The Neumann gap of a dodecomino

· · · · A ·
· · B C D ·
· · E F G H
I J K · L ·

With ∂ψ/∂n = 0 on the boundary of these 12 unit squares, the continuum −∇² has λ₁ = 0. Bound λ₂. Where is its eigenfunction steepest?

Bounds are rounded outwards (lower ones down, upper ones up). Widths come from the printed bounds.

Let m be the mean of ψ on a square. Over adjacent pairs, Σ(m − m′)² ≤ ∫|∇ψ|², and the variance within the squares is at most ∫|∇ψ|²/π². Adding the variances between and within them gives 1/λ₂ ≤ 1/a + 1/π², where a is the gap of the squares' graph Laplacian.

Dropping BE and DG leaves a tree. Join every pair of squares by its path. By Cauchy–Schwarz, 12/a is at most the largest total length of the paths through one link.

link | smaller side | sizes | each side's summed distances to it | total length
EF | EIJK | 4, 8 | 6, 13 | 4×8 + 8×6 + 4×13 = 132
CF | ABCD | 4, 8 | 4, 15 | 4×8 + 8×4 + 4×15 = 124
EK | IJK | 3, 9 | 3, 21 | 3×9 + 9×3 + 3×21 = 117
FG | GHL | 3, 9 | 2, 18 | 3×9 + 9×2 + 3×18 = 99
JK | IJ | 2, 10 | 1, 30 | 2×10 + 10×1 + 2×30 = 90
CD | AD | 2, 10 | 1, 24 | 2×10 + 10×1 + 2×24 = 78
IJ | I | 1, 11 | 0, 40 | 11 + 40 = 51
AD | A | 1, 11 | 0, 34 | 11 + 34 = 45
GH | H | 1, 11 | 0, 28 | 11 + 28 = 39
GL | L | 1, 11 | 0, 28 | 11 + 28 = 39
BC | B | 1, 11 | 0, 26 | 11 + 26 = 37

So a ≥ 1/11 and λ₂ ≥ 0.0900. The full Laplacian has the diagonal (1, 2, 3, 3, 3, 3, 4, 1, 1, 2, 2, 1). With 0.173 taken off it, the pivots are 0.827, 1.83, 2.28, 1.18, 2.10, 1.38, 1.33, 0.075, 0.827, 0.618, −5.62, 0.0097. Only K's is negative, so a > 0.173 and λ₂ ≥ 0.170. From above, try a bilinear ψ with these corner values:

  ·   ·   ·   ·  −9  −9   ·
  ·   ·  −1  −3  −7  −9   ·
  ·   ·   1  −1  −6  −9 −11
 23  20  11   4  −7 −10 −11
 23  20  14  11 −10  −9   ·

Summed from A to L, ∫|∇ψ|² = (16 + 48 + 136 + 40 + 484 + 444 + 60 + 16 + 54 + 360 + 316 + 28)/6 = 1001/3, ∫ψ² = (2608 + 60 + 718 + 2182 + 742 + 438 + 2334 + 3790 + 16668 + 9684 + 3754 + 2926)/36 = 11476/9 and ∫ψ = 1/4. Without its mean, ψ gives λ₂ ≤ 0.262. On triangles of diameter h, Crouzeix–Raviart elements with Liu's correction, and conforming linear ones, give these lower and upper bounds:

h | edges | lower | upper | width/upper | time
1 | 83 | 0.200 | 0.265 | 25% | 8 ms
1/2 | 310 | 0.215 | 0.241 | 11% | 10 ms
1/4 | 1196 | 0.2225 | 0.2324 | 4.3% | 30 ms
1/8 | 4696 | 0.2253 | 0.2292 | 1.7% | 0.2 s (also bounding λ₃ to λ₆)

As the last mesh also gives λ₃ ≥ 0.697, the level is simple. An accurate trial state spends these percentages of its kinetic energy in each square, uncertified:

 ·  ·  ·  ·  1  ·
 ·  ·  3  7  2  ·
 ·  · 23 18  4  1
 3 18 19  ·  1  ·

E, J and K take 60% of it, on 25% of the area.